3 + 3 unequal charges on the sphere S² with the inverse-cube repulsion 1/r³

6 classical particles lie on the unit sphere in ℝ³: 3 of kind A with charge q = 1 and 3 of kind B with charge q = 10. A pair at chord distance r has the energy qq′ times 1/r³. Enclose the lowest total energy E₀.

Bounds are rounded outwards (lower ones down, upper ones up). Unless stated otherwise, gaps come from the printed bounds.

With t = x·y = 1 − r²/2, two unit charges have f(t) = 1/(2 − 2t)^(3/2). The zonal polynomials of S² are P₁ = t, P₂ = (3t² − 1)/2, P₃ = (5t³ − 3t)/2, P₄ = (35t⁴ − 30t² + 3)/8, … By the addition theorem, Σ_ij z_i z_j P_k(t_ij) ≥ 0 for any weights z.

First take z = q. Then any h = Σ c_k P_k ≤ f with c₁, c₂, … ≥ 0 gives E₀ ≥ [1089c₀ − 303h(1)]/2, as Σq = 33 and Σq² = 303. That is the Delsarte–Yudin problem for M = 363/101 ≈ 3.594 equal particles. If their low multipoles vanished, a particle's partners would have Σ t^j = M⟨t^j⟩ − 1, with the uniform average ⟨t^j⟩, that is −1, 0.198, … The best h of degree m touches f at the nodes t of their Gauss or Radau rule, with weights w, and proves 151.5 Σ w f. The table uses the unrounded t and w.
m | t (w) | f(t) | lower bound
1 | −0.385 (2.59) | 0.2168 | 85.19

A single h touches f at the same t for all pairs, whatever their charges. Instead give pairs of the kinds a and b their own h_ab = c_ab + Σ G_k[a, b] P_k ≤ f. If the matrices G_k are positive semidefinite, each multipole term T_k = ½ Σ_ij q_i q_j G_k[a_i, a_j] P_k(t_ij) is nonnegative, and E is a constant plus Σ_pairs qq′(f − h_ab) + Σ T_k. A certificate of degree 2, checked in interval arithmetic, is
h_AA = 0.38535 + 1.5317 P₁ + 1.2713 P₂
h_AB = 0.46417 + 0.5618 P₁ + 0.2226 P₂
h_BB = 0.32277 + 0.2509 P₁ + 0.039 P₂
The G_k pass an exact positivity test, with determinants 0.069, 3.0×10⁻⁵. The constant is qq′c_ab for each pair, less ½q² Σ_k G_k[a, a] for each particle:
E₀ ≥ 3 × 0.38535 + 90 × 0.46417 + 300 × 0.32277 − 1.5 × 2.803 − 150 × 0.2899 = 92.07285.

Semidefinite programs give the best certificates. The middle columns are the dual optimum's nearest shell with at least 0.05 partners, as t (partners), and are uncertified.
degree | A around A | A around B | B around B | lower bound | seconds
1 | 0.184 (2) | −0.095 (3) | −0.47 (2) | 88.70 | 0.09
2 | 0.533 (0.65) | 0.041 (2.88) | −0.5 (2) | 92.077 | 0.1
3 | 0.584 (0.54) | 0.057 (2.84) | −0.5 (2) | 92.58 | 0.2
6 | 0.593 (0.52) | 0.076 (2.71) | −0.489 (1.96) | 93.04 | 0.3
12 | 0.595 (0.52) | 0.075 (2.72) | −0.488 (1.95) | 93.049 | 0.7

The best of 800 numerical descents (point group Cs) has its nearest pairs in these ranges (up to four in a row).
pairs | t (partners) | energy of all such pairs
A around A | 0.67 (0.67), −0.84 (0.67), −0.96 (0.67) | 2.158
A around B | 0.21 to 0.18 (1), 0.08 to 0.06 (1), −0.2 (0.67), −0.58 (0.33) | 33.610
B around B | −0.46 (1.33), −0.55 (0.67) | 58.325
So 93.049 ≤ E₀ ≤ 94.093. Relative to the upper bound, the gap is 9.5% with a single h of degree 1, and with matrices 5.7% at degree 1, 2.1% at 2, 1.6% at 3, 1.1% at 6 and 1.1% at 12.

From unrounded values, the last gap comes from f − h on AB pairs (40%), T₃ (22%), T₄ (12%), T₂ (8%) and other terms, each no larger (18% in all). In the degree-12 certificate, the top eigenvectors of G₁, G₂, …, times the charges, weight a B 3.8, 1.63, 0.15, −1.65 times as much as an A, against the charge ratio 10.